Model of an ion on sidebands of two modes with a cross-Kerr term: lowest level of a sector

A doublet (σz = ±1, σ₊ = σ₋† = |↑⟩⟨↓|) couples to untruncated oscillators a and b. In units of a's quantum,
H = a†a + b†b + 2.5σz + 0.1a†a b†b + 0.25(a²σ₊ + a†²σ₋) + (b†σ₊ + bσ₋).
Enclose the lowest energy E among the states that H connects to |1,0,↓⟩ (one quantum in a, none in b).

Bounds are rounded outwards (lower ones down, upper ones up). Gaps, misses and percentage errors come from the printed numbers.

a²σ₊ annihilates |1,0,↓⟩, and b†σ₊ and a†²σ₋ alternately generate |1,0,↓⟩, |1,1,↑⟩, |3,1,↓⟩, |3,2,↑⟩, |5,2,↓⟩, …. In this chain d(n) = ⟨n|H|n⟩ and β(n) = ⟨n−1|H|n⟩², counting sites from 0.
|2j+1,j,↓⟩: d(2j) = (2j+1) + j − 2.5 + 0.1j(2j+1) = 0.2j² + 3.1j − 1.5, β(2j) = 0.0625(2j+1)(2j).
|2j+1,j+1,↑⟩: d(2j+1) = (2j+1) + (j+1) + 2.5 + 0.1(2j+1)(j+1) = 0.2j² + 3.3j + 4.6, β(2j+1) = j+1.
Thus d = −1.5, 4.6, 1.8, 8.1, 5.5, 12, 9.6, 16.3, … and β = 0, 1, 0.375, 2, 1.25, 3, 2.625, 4, ….

For any weight q > 0, a link can lower the energy by at most qψ(n)² + (β/q)ψ(n−1)², by a completed square. So H ≥ diag R, with R(n) = d(n) − q(n) − β(n+1)/q(n+1) and q(0) = 0. The weights q(2j) = 2j+1 and q(2j+1) = 4(j+1) give, for n ≥ 1,
R(2j) = 0.2j² + 3.1j − 1.5 − (2j+1) − 0.25 = 0.2j² + 1.1j − 2.75,
R(2j+1) = 0.2j² + 3.3j + 4.6 − 4(j+1) − 0.0625(2j+2) = 0.2j² − 0.825j + 0.475.
So R = −1.75, 0.475, −1.45, −0.15, 0.25, … and E ≥ R(0) = −1.75.

Now keep sites 0 to 3 exact. Beyond site 3, R(n) ≥ R(5) = −0.375 ≥ x = −1.6628, so there the pivots of H − x, eliminated inwards by p(n) = d(n) − x − β(n+1)/p(n+1), are at least q(n). From q(4) = 5, rounding down:
p(3): 9.7628 − 1.25/5 → 9.5128
p(2): 3.4628 − 2/9.5128 → 3.2525
p(1): 6.2628 − 0.375/3.2525 → 6.1475
p(0): 0.1628 − 1/6.1475 → 0.0001
All are positive, so E ≥ −1.6628. The state ψ = (200, −33, 6, −1) has Σψ² = 41126 and Σdψ² = −60000 + 5009.4 + 64.8 + 8.1 = −54917.7, and the links subtract 2(6600√1 + 198√0.375 + 6√2) ≥ 13459.4, so ⟨H⟩ ≤ (−54917.7 − 13459.4)/41126 ≤ −1.6626.

The coupling lowers the level by S = d(0) − E ≈ 0.163. Each row is a separate certificate, whose pivots keep more digits than the worked ones.
last site kept | lower (pivots) | upper (chain cut there) | gap/S | time
1 | −1.6630 | −1.6597 | 0.020 | 3 ms
2 | −1.66271 | −1.66249 | 0.0013 | 4 ms
3 | −1.6626712 | −1.6626662 | 3.1e-5 | 3 ms
4 | −1.66266974 | −1.66266961 | 8.0e-7 | 5 ms
5 | −1.6626697260 | −1.6626697228 | 2.0e-8 | 5 ms

The bound −1.75 misses by 54% of S, of which 66% is ⟨R⟩ − R(0) and 34% the dropped squares. Uncertified, ⟨a†a⟩ ≈ 1.00, ⟨b†b⟩ ≈ 0.0267 and ⟨σz⟩ ≈ −0.948.

Second-order perturbation theory about site 0 gives −1.5 − 1/6.1 ≈ −1.6639344, which is too low by 0.78% of S. Fourth order adds (1/6.1²)(1/6.1 − 0.375/3.3) ≈ 0.0013517, and the sum, −1.6625827, is too high by 0.053% of S.

With the couplings scaled by λ, new round weights, and the miss and S taken from each row's upper bound:
λ | bound from the least R | E | its miss/S
0.25 | −1.5250 | [−1.5103, −1.5102] | 145%
0.5 | −1.5625 | [−1.5410, −1.5409] | 53%
1.5 | −2.063 | [−1.863, −1.862] | 56%
2 | −2.500 | [−2.140, −2.139] | 56%
3 | −4.20 | [−2.93, −2.92] | 90%